A strict-correlation bound on the ground state of six electrons hopping on 8 sites of a simple cubic lattice

A finite lattice model has six spin-½ electrons, at most two per site. The sites are A (1,0,0), B (0,1,0), C (1,1,0), D (1,0,1), E (2,0,1), F (1,1,1), G (2,1,1), H (3,1,1). The Coulomb pair energy 60/r is rounded to w = 60, 42, 35, 30, 27, 24, 19 at squared distances r² = 1, 2, 3, 4, 5, 6, 10. A pair on one site has w = 120. An attraction −w to each of A, D and H (−120 on the site itself) gives the rounded site energies v = A −204, B −96, C −129, D −207, E −144, F −132, G −137, H −171. With n_i counting the particles on site i, the Hamiltonian is Ĥ = T + Σ v_i n_i + W, where W is the total repulsion and T hops with amplitude −t = −3 along the bonds AC, AD, BC, CF, DE, DF, EG, FG, GH. E₀ is its lowest eigenvalue.

Bounds are rounded outwards (lower ones down, upper ones up). Gaps come from the printed numbers.

The pair energies are
    A   B   C   D   E   F   G   H
A 120  42  60  60  42  42  35  24
B     120  60  35  24  42  27  19
C         120  42  35  60  42  27
D             120  60  60  42  27
E                 120  42  60  42
F                     120  60  30
G                         120  60
H                             120

Upper bounds. Without hopping, the best configuration (list of occupied sites) is ABDDHH, with repulsion 666 and site energy −1056, so E₀ ≤ −390. A trial vector from diagonalizing 3136 states of least |S_z| gives E₀ ≤ −396.295, with ⟨n⟩ = A 1.10, B 0.97, C 0.04, D 1.64, E 0.19, F 0.07, G 0.03, H 1.97 (rounding makes them total 6.01). Gaps are relative to the 6.295 that hopping gains.

Lower bounds. For any potential u, Ĥ = (T + Σ (v_i + u_i) n_i) + (W − Σ u_i n_i). The first part describes free fermions, and is at least the sum of its lowest filled levels, which are rounded down here. The second is classical, and is at least its minimum over the 784 configurations.
1. Take u = 0. The filled levels sum to −2·209.076 − 2·202.309 − 2·171.267 = −1165.304. The classical minimum is 584, at ABEFHH. So E₀ ≥ −581.304 (gap 2939%).
2. Take u = −v, which leaves bare hopping. The filled levels sum to −2·7.574 − 2·4.243 − 2·2.377 = −28.388. The classical minimum is 666 − 1056 = −390, at ABDDHH. So E₀ ≥ −418.388 (gap 351%).
3. Take the mean field of the trial occupations, Σ_{j≠i} w_ij ⟨n_j⟩ + 60⟨n_i⟩, rounded and shifted: u = (57, 0, 51, 60, 58, 51, 61, 10). The filled levels sum to −2·161.107 − 2·150.205 − 2·144.210 = −911.044. The classical minimum is 599 − 246 = 353, at ABDEGH. So E₀ ≥ −558.044 (gap 2569%).
4. Maximize over u, which is Kohn–Sham theory with the strictly correlated functional, and round: u = (107, 0, 48, 108, 49, 43, 59, 72). The filled levels sum to −2·102.798 − 2·99.455 − 2·97.031 = −598.568. The classical minimum is 652 − 453 = 199, at AABDGH (tied with ABDDHH, ABDEHH, ABDFHH and ACDDHH). So E₀ ≥ −399.568 (gap 52%).

Before u is rounded, mixtures of the free ground states and of the classical minima share one density, A 1.06, B 0.88, C 0.12, D 1.33, E 0.52, F 0.09, G 0.06, H 1.94 (uncertified). The determinant of the filled levels is itself a trial state, with energy at most −352.5, which is worse than not hopping at all. The gap of 3.273 has two sources: the trial vector lies 2.601 above step 4's sum of levels and 0.672 above its classical minimum. Eight of the vector's likeliest configurations are
configuration | repulsion W | Σu | W − Σu above its minimum | probability
ABDDHH | 666 | 467 | 0 | 0.599
ABDEHH | 607 | 408 | 0 | 0.174
AABDHH | 667 | 466 | 2 | 0.092
ABDFHH | 601 | 402 | 0 | 0.062
ACDDHH | 714 | 515 | 0 | 0.021
ABDDGH | 655 | 454 | 2 | 0.019
ACDEHH | 659 | 456 | 4 | 0.0050
ABDEGH | 599 | 395 | 5 | 0.0046

Changing the hopping, with u optimized anew and each gap relative to that hopping's gain:
t | E₀ ≥, with u = 0 | E₀ ≥, best u | E₀ ≤ | gap
1 | −580.2 | −391.335 | −390.994 | 34%
3 | −581.4 | −399.568 | −396.295 | 52%
10 | −594.8 | −445.48 | −428.24 | 45%
30 | −699.6 | −613.27 | −564.54 | 28%
100 | −1303.8 | −1247.44 | −1172.49 | 9.6%